Bounds on the magnetization curve of the spin-1 Heisenberg antiferromagnet on a modulated diamond lattice, J = (1, 1/4, 1/2, 1)

Spins 1 sit on an infinite diamond lattice with a periodic pattern of couplings. Its 3D cell has eight sites (A1 to A4, B1 to B4), and B1(0,1,0) is B1 shifted by (0,1,0) cells. Each cell's 16 bonds form four symmetry classes:
class 1, J₁ = 1: A1–B1, A2–B3, A3–B2, A4–B4 (making dimers)
class 2, J₂ = 1/4: A1–B1(0,1,0), A2–B3(0,−1,0), A3–B2(0,1,0), A4–B4(0,−1,0) (making dimers)
class 3, J₃ = 1/2: B1–B2, B1–B2(1,0,0), B3–B4, B3–B4(1,0,0) (making chains)
class 4, J₄ = 1: A1–A2, A1–A2(1,0,0), A3–A4(0,0,−1), A3–A4(1,0,−1) (making chains)
H = Σ J Sᵢ·Sⱼ − h Σ Sᶻᵢ counts each bond once, with ħ = 1. Bound the ground-state energy per site e at every h ≥ 0, and the field h* at which all spins become polarized.

Decimal bounds and ranges are rounded outwards (lower ends down, upper ends up). Gaps come from the rounded bounds.

Let c₁, c₂, c₃, c₄ be the mean of ⟨S·S⟩ over each class, and m that of ⟨Sᶻ⟩, which by site letter is m = (1/2)m(A) + (1/2)m(B). Then e = (1/2)c₁ + (1/8)c₂ + (1/4)c₃ + (1/2)c₄ − hm. A piece with total spin T has Tᶻ ≤ T, so any rising line under its levels, plotted against T, is an operator inequality in Tᶻ. Averaged over the piece's symmetry copies, it holds for these means in any state. S₁, S₂, … are a piece's spins as listed, and a sum of spins shares its letter with its quantum number.

The bond A1–B1 has levels −2, −1, 1 at T = 0, 1, 2, so c₁ ≥ max[−2, m(A) + m(B) − 2, 2m(A) + 2m(B) − 3].
The bond A1–B1(0,1,0) likewise gives c₂ ≥ max[−2, m(A) + m(B) − 2, 2m(A) + 2m(B) − 3].
The bond B1–B2 likewise gives c₃ ≥ max[−2, 2m(B) − 2, 4m(B) − 3].
The bond A1–A2 likewise gives c₄ ≥ max[−2, 2m(A) − 2, 4m(A) − 3].
(a) On the three-arm star {A1, A2, B1, A2(1,0,0)}, K = S₂+S₃+S₄ and T = S₁+K give S₁·K = (1/2)T(T+1) − (1/2)K(K+1) − 1. Its lowest level for each T is −2, −3, −4, −1, 3 at T = 0, 1, 2, 3, 4, and Tᶻ averages to 3m(A) + m(B). So
  c₁ + 2c₄ ≥ max[−4, 9m(A) + 3m(B) − 10, 12m(A) + 4m(B) − 13].
(b) The three-arm star {B1, A1, B2, B2(1,0,0)} has the levels of (a), and Tᶻ averages to m(A) + 3m(B). So
  c₁ + 2c₃ ≥ max[−4, 3m(A) + 9m(B) − 10, 4m(A) + 12m(B) − 13].
(c) On the two-arm star {A1, B1, B1(0,1,0)}, K = S₂+S₃ and T = S₁+K give S₁·K = (1/2)T(T+1) − (1/2)K(K+1) − 1. Its lowest level for each T is −2, −3, −1, 2 at T = 0, 1, 2, 3, and Tᶻ averages to m(A) + 2m(B). So
  c₁ + c₂ ≥ max[−3, 2m(A) + 4m(B) − 5, 3m(A) + 6m(B) − 7].
(d) On the four-arm star {A1, A2, B1, A2(1,0,0), B1(0,1,0)}, K = S₂+S₃+S₄+S₅ and T = S₁+K give S₁·K = (1/2)T(T+1) − (1/2)K(K+1) − 1. Its lowest level for each T is −2, −3, −4, −5, −1, 4 at T = 0, 1, 2, 3, 4, 5, and Tᶻ averages to 3m(A) + 2m(B). So
  c₁ + c₂ + 2c₄ ≥ max[−5, 12m(A) + 8m(B) − 17, 15m(A) + 10m(B) − 21].

Minimizing e under these, with c₁ ≤ 1, c₂ ≤ 1, c₃ ≤ 1, c₄ ≤ 1, |m(A)| ≤ 1 and |m(B)| ≤ 1, gives a broken line:
h | optimal c₁, c₂, c₃, c₄ | optimal m(A), m(B) | e ≥
0 to 1/4 | −2, −1, −1, −1 | −1/2, 1/2 | −15/8
1/4 to 7/4 | −4/3, −1, −4/3, −4/3 | 1/3, 1/3 | −43/24 − (1/3)h
7/4 to 13/4 | −7/6, −7/6, −1, −4/3 | 1/3, 1/2 | −79/48 − (5/12)h
13/4 to 9/2 | −1, −1, −1, −1 | 1/2, 1/2 | −11/8 − (1/2)h
9/2 to 5 | −1/2, −1/2, 0, −1 | 1/2, 3/4 | −13/16 − (5/8)h
5 to 25/4 | 0, 1/2, 1, −1 | 1/2, 1 | −3/16 − (3/4)h
above 25/4 | 1, 1, 1, 1 | 1, 1 | 11/8 − h
As e is concave in h, and its slope is at least −1, only the corners need proof, each by a positive combination of the inequalities. For example:
  h = 0: e = (1/4)(c₁ + 2c₄) + (1/8)(c₁ + 2c₃) + (1/8)(c₁ + c₂) ≥ −1 − 1/2 − 3/8 = −15/8
  h = 13/4: e = (1/2)(c₁ − m(A) − m(B)) + (1/8)(c₂ − m(A) − m(B)) + (1/4)(c₃ − 4m(B)) + (1/2)(c₄ − 2m(A)) ≥ −1 − 1/4 − 3/4 − 1 = −3
  h = 25/4: e = (5/8)(−m(B)) + (3/8)(c₁ − 2m(A) − 2m(B)) + (1/4)(c₃ − 4m(B)) + (1/2)(c₄ − 4m(A)) + (1/8)(c₁ + c₂ − 3m(A) − 6m(B)) ≥ −5/8 − 9/8 − 3/4 − 3/2 − 7/8 = −39/8

Trial states give upper bounds. In the cone state the spins have azimuth 0° at A1, 180° at A2, 180° at A3, 0° at A4, 180° at B1, 0° at B2, 0° at B3, 180° at B4 in every cell, and one polar angle θ. So e ≤ −(11/8) sin²θ + (11/8) cos²θ − h cos θ, which is least at cos θ = (2/11)h, up to 1.
State 1 has A1, A4, B2 and B3 down and the rest up: c₁ = −1, c₂ = −1, c₃ = −1, c₄ = −1 and m = 0, so e ≤ −11/8.
State 2 has all spins up: c₁ = 1, c₂ = 1, c₃ = 1, c₄ = 1 and m = 1, so e ≤ 11/8 − h.

The pieces are added one at a time below. Gaps are relative to 1.375, the size of the trial energy at h = 0. The last column is what the inequalities allow once e is at most the trial energy, before that is rounded.
h | e ≥ from bonds | with (a) | with (b) | with (c) | with (d) | e ≤ | gap | m over its saturated value
0 | −2.750 | −2.250 | −2.000 | −1.875 | −1.875 | −1.375 (state 1) | 36% | ≤ 0.50
1 | −2.750 | −2.300 | −2.167 | −2.167 | −2.125 | −1.465 (cone) | 48% | ≤ 0.62
2 | −2.750 | −2.500 | −2.500 | −2.500 | −2.480 | −1.738 (cone) | 54% | ≤ 0.74
3 | −2.938 | −2.900 | −2.900 | −2.900 | −2.896 | −2.193 (cone) | 51% | 0.11 to 0.83
4 | −3.375 | −3.375 | −3.375 | −3.375 | −3.375 | −2.829 (cone) | 40% | 0.25 to 0.91
5 | −4.000 | −4.000 | −4.000 | −3.938 | −3.938 | −3.647 (cone) | 21% | 0.39 to 0.99
6 | −4.750 | −4.750 | −4.750 | −4.688 | −4.688 | −4.625 (state 2) | 4.6% | 0.68 to 1.00

Above h = 25/4 the lower bound equals the polarized state's energy, so h* ≤ 25/4. The cone is lower than that state up to h = 11/2. Small tilts εu, with u = −2, 2, 2, −2, 1, −1, −1, 1 on A1, A2, A3, A4, B1, B2, B3, B4, do better. As Σ(uᵢ − uⱼ)² is 36, 36, 16 and 64 by class, they change a cell's energy by ε²/2 times hΣSᵢuᵢ² − ΣJSᵢSⱼ(uᵢ − uⱼ)² = 20h − 117, which is negative for h < 117/20. So 5.850 ≤ h* ≤ 6.250.